Delsarte–Yudin bounds for 54 pure states on ℂP⁴ with the Riesz repulsion 1/r⁴

N = 54 pure states of a system with 5 levels act as classical particles. Unit vectors x and y have the distance r = √(1 − |⟨x,y⟩|²). The energy E sums 1/r⁴ over all 1431 pairs, and E₀ is its minimum.

Bounds are rounded outwards (lower ones down, upper ones up). Gaps come from the printed bounds.

With t = |⟨x,y⟩|², a pair has f(t) = 1/(1 − t)². The zonal polynomials of ℂP⁴ are P₁ = (5t − 1)/4, P₂ = (21t² − 12t + 1)/10, P₃ = (84t³ − 84t² + 21t − 1)/20, P₄ = (330t⁴ − 480t³ + 216t² − 32t + 1)/35, … By the addition theorem, each structure factor S_k = 1 + (1/27) Σ_pairs P_k(t) is a sum of squares. For h = Σ c_k P_k,
E = 1458 c₀ − 27 h(1) + Σ_pairs (f − h) + 27 Σ_(k≥1) c_k S_k,
so E₀ ≥ 1458 c₀ − 27 h(1) if h ≤ f and c₁, c₂, … ≥ 0.

Where should h touch f? The uniform moments are ⟨t^j⟩ = 1/5, 1/15, 1/35, … If S₁ to S_m vanished, a particle's 53 partners would have Σ t^j = 54⟨t^j⟩ − 1 = 49/5, 13/5, 19/35, … up to j = m. Rule m, the Gauss or Radau quadrature for these sums, puts w partners at each root t of a polynomial. As f's derivatives are nonnegative, its Hermite interpolant there is an h ≤ f. Each has c_k ≥ 0, and proves E₀ ≥ 27 Σ w f. The last column is the rule's own 1 + Σ w P_(m+1)(t), which no real configuration can make negative. All entries are calculated from the unrounded t and w.
m | polynomial | t (w) | f(t) | lower bound | S_(m+1)
1 | 265t − 49 | 0.185 (53) | 1.505 | 2153 | −1.7
2 | t(49t − 13) | 0 (16.06), 0.265 (36.94) | 1.000, 1.853 | 2281.3 | 0.62
At m = 3, 203t² − 16t − 7 has a root outside (0, 1). Rule 2 has S₄ = 1.9, S₅ = 0.39, S₆ = 1.2, S₇ = 0.98, S₈ = 1.0, and nothing negative up to k = 14, so by duality those degrees add nothing.

For an explicit h of degree 2, round the nodes to 0, 0.25, 0.25 (doubled where h is tangent). Calculated unrounded and shown to 4 decimals, f's divided differences are
order 0: 1, 1.7778, 1.7778
order 1: 3.1111, 4.7407
order 2: 6.5185
h = 1 + 3.1111t + 6.5185t(t − 0.25)
= 1 + 1.4815t + 6.5185t²
= 1.7309 + 4.1651 P₁ + 3.1041 P₂.
Here f − h = t(t − 0.25)² f⁽³⁾(ξ)/6 ≥ 0, h(1) = 9 and E₀ ≥ 2280.

The best of 1000 numerical descents has, numerically, 4 kinds of site (27 + 9 + 9 + 9), with t from 0 to 0.311. Its verified energy gives 2281.3 ≤ E₀ ≤ 2291.6. Random positions average 2862.0, so the correlation energy (the amount that the upper bound saves) is 570.4. Relative to the correlation energy, the gap is 24% at degree 1 and 1.8% at 2.

Of the remaining gap of 10.3, Σ (f − h) supplies 57.3% (all shares are uncertified, and from unrounded values). Here the trial's pairs are assigned to the relaxed optimum's nearest shell in t:
r | partners, relaxed | partners, trial | share of gap
0.857 | 36.9 | 37 | 46.4%
1.000 | 16.1 | 16 | 10.9%
The S_k supply 42.7%. Forbidding P_k at degree 2 adds the last column to the relative gap. A 0 means zero within the solvers' tolerance.
k | c_k | relaxed S_k | trial S_k | share of gap | loss
1 | 4.26 | 0 | 0.00036 | 0.4% | 149%
2 | 3.28 | 0 | 0.049 | 42.3% | 22%

No slack term can exceed the gap, so a ground state has every r ≥ 0.49 (by interval bounds on the last f − h; the trial's least is 0.830) and S₁ ≤ 10.3/(27c₁) ≤ 0.090.